Nine quantum particles joined as a tree with two leaves: bounds from springs

Nine distinguishable particles of mass 1 move in the two-dimensional continuum at zero total momentum. They are bonded along 12, 13, 26, 34, 45, 67, 78, 89, and H = Σpᵢ²/2mᵢ + Σ_bonds v(r), with ħ = 1. Bound the ground-state energy E for v = −1/r and v = r⁴.

Bounds are rounded outwards (lower ones down, upper ones up), and the constants in their formulas in the safe direction. Percentages come from the printed numbers.

If the kinetic energy is at least Σap², with each p conjugate to its bond, then E is at least the sum of the lowest levels e(a) of ap² + v. The naive split divides each particle's 1/2m equally among its bonds. Any springs kr²/2 on the bonds give a split that wastes nothing: if their ground state has ⟨r²⟩ = D on a bond, then a = kD²/2 and p = Σₗ⟨rₗ·r⟩pₗ/⟨r²⟩ (optimized Hall–Post). In the tables D, a and e are rounded down in turn, and sums count each bond of a row. For k = 1 the normal modes' z = ω² solve (z − 1)(z − 3)(z³ − 6z² + 9z − 1)(z³ − 6z² + 9z − 3) = 0, and are 0.121, 0.468, 1, 1.65, 2.35, 3, 3.53, 3.88, so Σω = ΣD ≈ 10.43.
bonds | naive a | D | a
12, 26 | 1/4 + 1/4 = 1/2 | 1.28003 | 0.81923
13, 67 | 1/4 + 1/4 = 1/2 | 1.28300 | 0.82304
34, 78 | 1/4 + 1/4 = 1/2 | 1.29379 | 0.83694
45, 89 | 1/4 + 1/2 = 3/4 | 1.35820 | 0.92235

For v = −1/r, scaling gives e(a) = −1/a. The best springs obey k ∝ 1/D^(3/2), solved by iteration (0.1 s) and rounded.
bond | naive e | e at k = 1 | tuned k | D | a | e
12 (×2) | −2.0000 | −1.2207 | 1 | 1.2813 | 0.8208 | −1.2184
13 (×2) | −2.0000 | −1.2151 | 0.98 | 1.2978 | 0.8252 | −1.2119
34 (×2) | −2.0000 | −1.1949 | 0.93 | 1.3464 | 0.8429 | −1.1864
45 (×2) | −1.3334 | −1.0842 | 0.73 | 1.5798 | 0.9109 | −1.0979
Summing over bonds gives E ≥ −14.6668 (naive), −9.4298 (k = 1) and −9.4292 (tuned k). Parabolas α + 0.226 kr²/2 that touch v lie above it, so envelope theory gives Σα + Σω ≤ −7.0715 + 9.9176 × √0.226, and E ≤ −2.3567. A Gaussian with variances sD has ⟨H⟩ ≤ 2.4794/s − 8.5691/√s, so E ≤ −7.4039 at s = 0.335. Write it as exp(−ρ²/4s). Any function of this hyperradius ρ sees at most −0.61985∇² − 32.639/ρ in 16 dimensions, the operator that reproduces those terms, so E ≤ −7.6384. On a tree, a product of two-body ground states has no cross terms, so E ≤ 8 e(1) ≤ −8.0000.
Thus −9.4292 ≤ E ≤ −8.0000. Relative to the best upper bound, the three splits fall short by 83%, 18% and 18%, and the envelope misses by 71%. Tuning the springs closes under 1% of the gap left at k = 1.

For v = r⁴, scaling gives e(a) ≥ 2.34482 a^(2/3). The best springs obey k ∝ D, solved by iteration (0.1 s) and rounded.
bond | naive e | e at k = 1 | tuned k | D | a | e
12 (×2) | 1.477 | 2.0529 | 0.96 | 1.30634 | 0.81913 | 2.0527
13 (×2) | 1.477 | 2.0593 | 0.96 | 1.30898 | 0.82244 | 2.0583
34 (×2) | 1.477 | 2.0824 | 0.97 | 1.31316 | 0.83632 | 2.0814
45 (×2) | 1.935 | 2.2218 | 1 | 1.35921 | 0.92372 | 2.2240
Summing over bonds gives E ≥ 12.732 (naive), 16.8328 (k = 1) and 16.8328 (tuned k). Parabolas α + 3.09 kr²/2 that touch v lie below it, so envelope theory gives Σα + Σω ≥ −4.517 + 10.287 × √3.09, and E ≥ 13.565. A Gaussian with variances sD has ⟨H⟩ ≤ 2.5719/s + 111.87 s², so E ≤ 17.094 at s = 0.226. Functions of its hyperradius see at most −0.64298∇² + 0.38844 ρ⁴ in 16 dimensions, so E ≤ 17.032. On a tree, a product of two-body ground states has no cross terms, so E ≤ 8 e(1) ≤ 18.759, as e(1) ≤ 2.34483.
Thus 16.8328 ≤ E ≤ 17.032. Relative to the best upper bound, the three splits fall short by 25%, 1.2% and 1.2%, and the envelope misses by 20%. After rounding, tuning the springs gains nothing.